Certified correlations of the spin-½ Heisenberg chain with a field along z and a three-spin term

Each site n ∈ ℤ has a spin Sₙ of length ½ (ħ = 1), and

H = Σₙ [Sₙ·Sₙ₊₁ − 0.5 Sᶻₙ + 2 (SˣₙSᶻₙ₊₁Sˣₙ₊₂ + SʸₙSᶻₙ₊₁Sʸₙ₊₂)].

Bound the mean of O = SˣₙSᶻₙ₊₁Sˣₙ₊₂ + SʸₙSᶻₙ₊₁Sʸₙ₊₂, averaged over n, in every ground state, and then other correlations.

Bounds are rounded outwards (lower ones down, upper ones up). Widths come from the printed bounds.

The spectrum of O runs from −0.25 to 0.25. A matrix-product state of bond dimension χ = 48 has energy at most U = −0.4539 per site. A ground state of H is a trial state for H + tΣₙO, so if that operator's energy is at least L(t), then t⟨O⟩ ≥ L(t) − U.

For t = 2, that operator is the sum of the translates of

K = 0.08 S₁·S₂ + 0.42 S₂·S₃ + 0.42 S₃·S₄ + 0.08 S₄·S₅ + 0.02 Sᶻ₁ − 0.08 Sᶻ₂ − 0.38 Sᶻ₃ − 0.08 Sᶻ₄ + 0.02 Sᶻ₅ + 1.76 (Sˣ₁Sᶻ₂Sˣ₃ + Sʸ₁Sᶻ₂Sʸ₃) + 0.48 (Sˣ₂Sᶻ₃Sˣ₄ + Sʸ₂Sᶻ₃Sʸ₄) + 1.76 (Sˣ₃Sᶻ₄Sˣ₅ + Sʸ₃Sᶻ₄Sʸ₅).

The lowest sectors of K begin at −0.744 for total Sᶻ = −3/2, −0.829 for −½ and −0.833 for ½. So ⟨O⟩ ≥ (−0.833 + 0.4539)/2 ≥ −0.190.

For t = −2, take

K = 0.5 S₁·S₂ + 0.5 S₂·S₃ − 0.08 Sᶻ₁ − 0.34 Sᶻ₂ − 0.08 Sᶻ₃.

The sectors of K begin at 0.5 for total Sᶻ = −3/2, −0.521 for −½, −0.519 for ½ and 0 for 3/2. So ⟨O⟩ ≤ (−0.521 + 0.4539)/(−2) ≤ 0.034.

Averaged over translations, any state's density matrix on S₁…S₇ has equal marginals on its first and last six spins. Minimizing the energy over all such matrices, at round values of t picked with hindsight from the optimization below, gives:

t | L(t) | ⟨O⟩
−2 | −0.474 | ≤ 0.011
−1 | −0.457 | ≤ 0.004
−0.5 | −0.460 | ≤ 0.013
0.5 | −0.532 | ≥ −0.157
1 | −0.599 | ≥ −0.146
2 | −0.752 | ≥ −0.150

With t optimized for each side, and shown rounded, the interval closes as follows. Each row rests on separate certificates, which are not printed. At infinite t, H drops out, which leaves a bound on O alone, such as an end of its spectrum. Widths are fractions of the operator's spectral range.

cluster | L(0) | best t (lower, upper) | ⟨O⟩ | width | time
S₁S₂S₃ | −0.667 | ∞, −1.693 | −0.25 to 0.029 | 56% | 0.03 s
S₁…S₄ | −0.521 | ∞, −2.19 | −0.25 to 0.023 | 55% | 0.05 s
S₁…S₅ | −0.513 | 8.4, −1.47 | −0.172 to 0.010 | 36% | 0.06 s
S₁…S₆ | −0.479 | 0.92, −1.6 | −0.148 to 0.009 | 31% | 0.1 s
S₁…S₇ | −0.477 | 1.06, −1.2 | −0.145 to 0.003 | 30% | 0.3 s

Without any U, S₁…S₇ allows −0.177 to 0.177; with U = −0.281 (χ = 1), −0.177 to 0.074; with U = −0.439 (χ = 2), −0.156 to 0.014; with U = −0.4511 (χ = 4), −0.147 to 0.005.

The same method bounds other means. The last two columns, from the density matrix that gives L(0) and from the trial state, are uncertified.

operator | spectral range | proved on S₁…S₇ | width | at L(0) | trial state
Sₙ·Sₙ₊₁ | 1 | −0.457 to −0.138 | 32% | −0.434 | −0.429
Sᶻₙ | 1 | −0.117 to 0.102 | 22% | −0.071 | −0.044
SˣₙSᶻₙ₊₁Sˣₙ₊₂ + SʸₙSᶻₙ₊₁Sʸₙ₊₂ | 0.5 | −0.145 to 0.003 | 30% | −0.039 | −0.023
SᶻₙSᶻₙ₊₁ | 0.5 | −0.173 to −0.021 | 30% | −0.124 | −0.133
SˣₙSˣₙ₊₁ + SʸₙSʸₙ₊₁ | 1 | −0.326 to −0.105 | 22% | −0.311 | −0.296
SᶻₙSᶻₙ₊₂ | 0.5 | −0.093 to 0.104 | 39% | 0.033 | 0.048
SˣₙSˣₙ₊₂ + SʸₙSʸₙ₊₂ | 1 | −0.065 to 0.232 | 30% | 0.167 | 0.136
SᶻₙSᶻₙ₊₃ | 0.5 | −0.099 to 0.029 | 26% | −0.017 | −0.031
SˣₙSˣₙ₊₃ + SʸₙSʸₙ₊₃ | 1 | −0.229 to −0.015 | 21% | −0.158 | −0.115

The signs of ⟨Sᶻₙ⟩, ⟨SˣₙSᶻₙ₊₁Sˣₙ₊₂ + SʸₙSᶻₙ₊₁Sʸₙ₊₂⟩, ⟨SᶻₙSᶻₙ₊₂⟩, ⟨SˣₙSˣₙ₊₂ + SʸₙSʸₙ₊₂⟩ and ⟨SᶻₙSᶻₙ₊₃⟩ stay open.